Anisotropic two-photon Rabi model: which of two sectors lies lower

A doublet (σz = ±1, σ₊ = σ₋† = |↑⟩⟨↓|) couples to an untruncated oscillator a. In units of a's quantum,
H = a†a + σz + 0.25(a²σ₊ + a†²σ₋) + 0.4(a†²σ₊ + a²σ₋).
E₁ is the lowest energy among the states that H connects to |0,↓⟩ (no quanta), and E₂ the same for |1,↓⟩. Enclose E₂ − E₁.

Bounds are rounded outwards (lower ones down, upper ones up), and pivots are rounded down. Gaps come from the printed numbers.

First sector. a²σ₊ annihilates |0,↓⟩, and a†²σ₊ and a†²σ₋ alternately generate |0,↓⟩, |2,↑⟩, |4,↓⟩, |6,↑⟩, |8,↓⟩, …. In this chain d(n) = ⟨n|H|n⟩ and β(n) = ⟨n−1|H|n⟩², counting sites from 0.
|4j,↓⟩: d(2j) = 4j − 1, β(2j) = 0.0625(4j)(4j−1).
|4j+2,↑⟩: d(2j+1) = (4j+2) + 1 = 4j + 3, β(2j+1) = 0.16(4j+2)(4j+1).
Thus d = −1, 3, 3, 7, 7, 11, 11, 15, … and β = 0, 0.32, 0.75, 4.8, 3.5, 14.4, 8.25, 29.12, ….

Second sector. a²σ₊ annihilates |1,↓⟩, and a†²σ₊ and a†²σ₋ alternately generate |1,↓⟩, |3,↑⟩, |5,↓⟩, |7,↑⟩, |9,↓⟩, ….
|4j+1,↓⟩: d(2j) = (4j+1) − 1 = 4j, β(2j) = 0.0625(4j+1)(4j).
|4j+3,↑⟩: d(2j+1) = (4j+3) + 1 = 4j + 4, β(2j+1) = 0.16(4j+3)(4j+2).
Thus d = 0, 4, 4, 8, 8, 12, 12, 16, … and β = 0, 0.96, 1.25, 6.72, 4.5, 17.6, 9.75, 33.6, ….

In the first sector, ψ = (50, −7, 2) has Σψ² = 2553 and Σdψ² = −2500 + 147 + 12 = −2341, and the links subtract 2(350√0.32 + 14√0.75) ≥ 420.2, so ⟨H⟩ ≤ (−2341 − 420.2)/2553 ≤ −1.081. For any weight q > 0, a link can lower the energy by at most qψ(n)² + (β/q)ψ(n−1)², by a completed square. So H ≥ diag R, with R(n) = d(n) − q(n) − β(n+1)/q(n+1) and q(0) = 0. In the second sector, q(2j) = 0.625(4j+1) and q(2j+1) = 0.625(4j+3) give, for n ≥ 1,
R(2j) = 4j − 0.625(4j+1) − 0.256(4j+2) = 0.476j − 1.137,
R(2j+1) = 4j + 4 − 0.625(4j+3) − 0.1(4j+4) = 1.1j + 1.725.
Beyond site 3, R(n) ≥ R(4) = −0.185 ≥ x = −0.249, so there the pivots of H − x, eliminated inwards by p(n) = d(n) − x − β(n+1)/p(n+1), are at least q(n). From q(4) = 5.625, rounding down:
p(3): 8.249 − 4.5/5.625 → 7.449
p(2): 4.249 − 6.72/7.449 → 3.346
p(1): 4.249 − 1.25/3.346 → 3.875
p(0): 0.249 − 0.96/3.875 → 0.001
All are positive, so E₂ ≥ −0.249 > −1.081 ≥ E₁.

Conversely, for E₂, ψ = (50, −13, 4, −1) has Σψ² = 2686 and Σdψ² = 676 + 64 + 8 = 748, and the links subtract 2(650√0.96 + 52√1.25 + 4√6.72) ≥ 1410.7, so ⟨H⟩ ≤ (748 − 1410.7)/2686 ≤ −0.246. For E₁, q(2j) = 0.625(4j) and q(2j+1) = 0.625(4j+2) give
R(2j) = 4j − 1 − 0.625(4j) − 0.256(4j+1) = 0.476j − 1.256,
R(2j+1) = 4j + 3 − 0.625(4j+2) − 0.1(4j+3) = 1.1j + 1.45.
Beyond site 3, R(n) ≥ R(4) = −0.304 ≥ x = −1.084, and from q(4) = 5:
p(3): 8.084 − 3.5/5 → 7.384
p(2): 4.084 − 4.8/7.384 → 3.433
p(1): 4.084 − 0.75/3.433 → 3.865
p(0): 0.084 − 0.32/3.865 → 0.001
Hence 0.832 ≤ E₂ − E₁ ≤ −0.246 + 1.084 = 0.838.

With more digits, and the two gaps' sum relative to the splitting of about 0.835:
last site kept | E₁ | E₂ | both gaps/splitting | decided | time
1 | [−1.0846, −1.0784] | [−0.67, −0.22] | 0.55 | yes | 7 ms
2 | [−1.0839, −1.0820] | [−0.2531, −0.2431] | 0.014 | yes | 7 ms
3 | [−1.082809, −1.082735] | [−0.24780, −0.24722] | 7.8e-4 | yes | 7 ms
4 | [−1.082798, −1.082778] | [−0.24779, −0.24759] | 2.6e-4 | yes | 7 ms
5 | [−1.08278802, −1.08278702] | [−0.247698, −0.247685] | 1.7e-5 | yes | 8 ms
So 0.835089 ≤ E₂ − E₁ ≤ 0.835104 from the last row, against 1 without the coupling. The last row's upper states have ⟨a†a⟩ ≈ 0.0479 and ⟨σz⟩ ≈ −0.958, against ⟨a†a⟩ ≈ 1.15 and ⟨σz⟩ ≈ −0.879 (uncertified).

With the couplings scaled by λ:
λ | E₂ − E₁
0.25 | [0.989, 0.990]
0.5 | [0.959, 0.960]
0.75 | [0.908, 0.909]
1 | [0.835, 0.836]
1.25 | [0.731, 0.732]
1.5 | [0.564, 0.565]